Bounds on the spin states of a linear bridge between formally e_g¹ and e_g² ions

The cluster has five orbitals and five electrons, with model parameters in eV:
- ions A and B: orbitals z² and x²−y² at ε = −8, with x²−y² raised by 0.3; U = 6, J = 1
- ligand L: orbital z at ε = 0; no interaction
Each atom has Σ εᵢnᵢ + U Σ nᵢ↑nᵢ↓, plus Kanamori's (U − 5J/2)nᵢnⱼ − 2J Sᵢ·Sⱼ + J(c†ᵢ↑c†ᵢ↓cⱼ↓cⱼ↑ + h.c.) for each pair of its orbitals. The hopping −t Σσ (c†ᵢσ cⱼσ + h.c.) has t = 1.2 for A(z²)–L(z) and B(z²)–L(z).

E(S) is this finite model's lowest energy with total spin S, measured from −25.4 eV, the rounded minimum without hopping. Which spin is lowest, and how much of the Hilbert space does a proof need?

Bounds are rounded outwards (lower ones down, upper ones up, after a tiny safety margin that can shift even round values). Unless stated otherwise, differences and percentages come from the printed numbers, and those marked ≤ are rounded up.

Write n(s) for an atom with n electrons and spin s. The atomic multiplets used below are
- A and B: 1(1/2) at −7.7; 2(1) at −12.7; 2(0) at −10.7; 3(1/2) at −10.7
- L: 0 for any filling

Sort the states of spin S into classes by the multiplet on each atom, merging classes that differ by a symmetry of the bond pattern. If a state's parts have lengths xₖ, then ⟨H⟩ ≥ Σ fₖxₖ² − 2Σ τₖₗxₖxₗ, where fₖ is class k's atomic energy and τₖₗ, for l < k, is the norm of the hopping between two classes. So this comparison matrix's lowest eigenvalue bounds E(S) from below. H also conserves the parity of the electron count in each of {A(z²), L(z), B(z²)}, A(x²−y²) and B(x²−y²), so each parity sector can have its own matrix, and E(S) is at least the least of their bounds. Numerically a lowest state lies in (odd, odd, odd) for S = 1/2, 3/2 and 5/2. There the matrix has eight classes for S = 1/2, five classes for S = 3/2 and one class for S = 5/2.

class | A L B | f | τ to earlier rows, S = 1/2 | τ to earlier rows, S = 3/2 | τ to earlier rows, S = 5/2 | x² at the bound, S = 3/2 | true weight
1 | 2(1) 1(1/2) 2(1) | 0 | – | – | – | 0.658 | 0.658
2 | 2(1) 1(1/2) 2(0) | 2 | – | – | no such state | 0.029 | 0.029
3 | 3(1/2) 0(0) 2(1) | 2 | 1.70 to 1, 0.849 to 2 | 1.90 to 1, 0.849 to 2 | no such state | 0.232 | 0.232
4 | 2(0) 1(1/2) 2(0) | 4 | – | no such state | no such state | – | –
5 | 3(1/2) 0(0) 2(0) | 4 | 1.47 to 2, 1.20 to 4 | no such state | no such state | – | –
6 | 2(1) 2(0) 1(1/2) | 5 | 1.70 to 1, 0.849 to 2 | 1.90 to 1, 0.849 to 2 | no such state | 0.071 | 0.071
7 | 2(0) 2(0) 1(1/2) | 7 | 1.47 to 2, 1.20 to 4 | no such state | no such state | – | –
8 | 3(1/2) 1(1/2) 1(1/2) | 7 | 1.20 to 3, 1.20 to 5, 1.20 to 6, 1.20 to 7 | 1.20 to 3, 1.20 to 6 | no such state | 0.010 | 0.010

With their entries unrounded, the matrices' lowest eigenvalues are at least −1.5728, −1.7517 and −0.0001. Next, keep all states below a cut in f. Alone they give an upper bound. Keeping their coupling to the rest, whose own block is replaced by floors from its comparison matrix, gives a lower bound. For S = 3/2 the cuts keep 2, 10, 16 and 24 of 24 states. The last row is a verified diagonalization, and the others took 0.2 s in all.

method | E(1/2) | E(3/2) | E(5/2)
classes by charge alone | ≥ −2.001 | ≥ −1.895 | ≥ −0.001
classes by multiplet | ≥ −1.573 | ≥ −1.752 | ≥ −0.001
classes by multiplet and parity | ≥ −1.573 | ≥ −1.752 | ≥ −0.001
cut at 1 eV | [−1.573, 0.001] | [−1.752, 0.001] | [−0.001, 0.001]
cut at 3 eV | [−1.573, −1.030] | [−1.752, −1.207] | [−0.001, 0.001]
cut at 6 eV | [−1.531, −1.437] | [−1.752, −1.661] | [−0.001, 0.001]
cut at 10 eV | [−1.526, −1.525] | [−1.752, −1.751] | [−0.001, 0.001]
all states | [−1.5256, −1.5255] | [−1.7517, −1.7516] | [−0.0001, 0.0001]

For S = 3/2 the multiplet bound in the sector shown is tight to 10⁻⁶ eV before rounding. The ground state is a quartet, and the doublet is 226.0 to 226.2 meV higher. Given its upper bound, the rows down to classes by multiplet already exclude the other spins shown.

With every hopping scaled, the bound by multiplet and parity and a numerical eigenvector give these brackets.

factor | E(1/2) | E(3/2) | E(5/2) | width/|E(3/2)|
0.25 | [−0.12278, −0.12254] | [−0.15160, −0.15159] | [−0.00001, 0.00001] | ≤0.01%
0.5 | [−0.4609, −0.4572] | [−0.55208, −0.55207] | [−0.00001, 0.00001] | ≤0.01%
1.5 | [−3.041, −2.872] | [−3.18466, −3.18465] | [−0.00001, 0.00001] | ≤0.01%
2 | [−4.708, −4.354] | [−4.71823, −4.71822] | [−0.00001, 0.00001] | ≤0.01%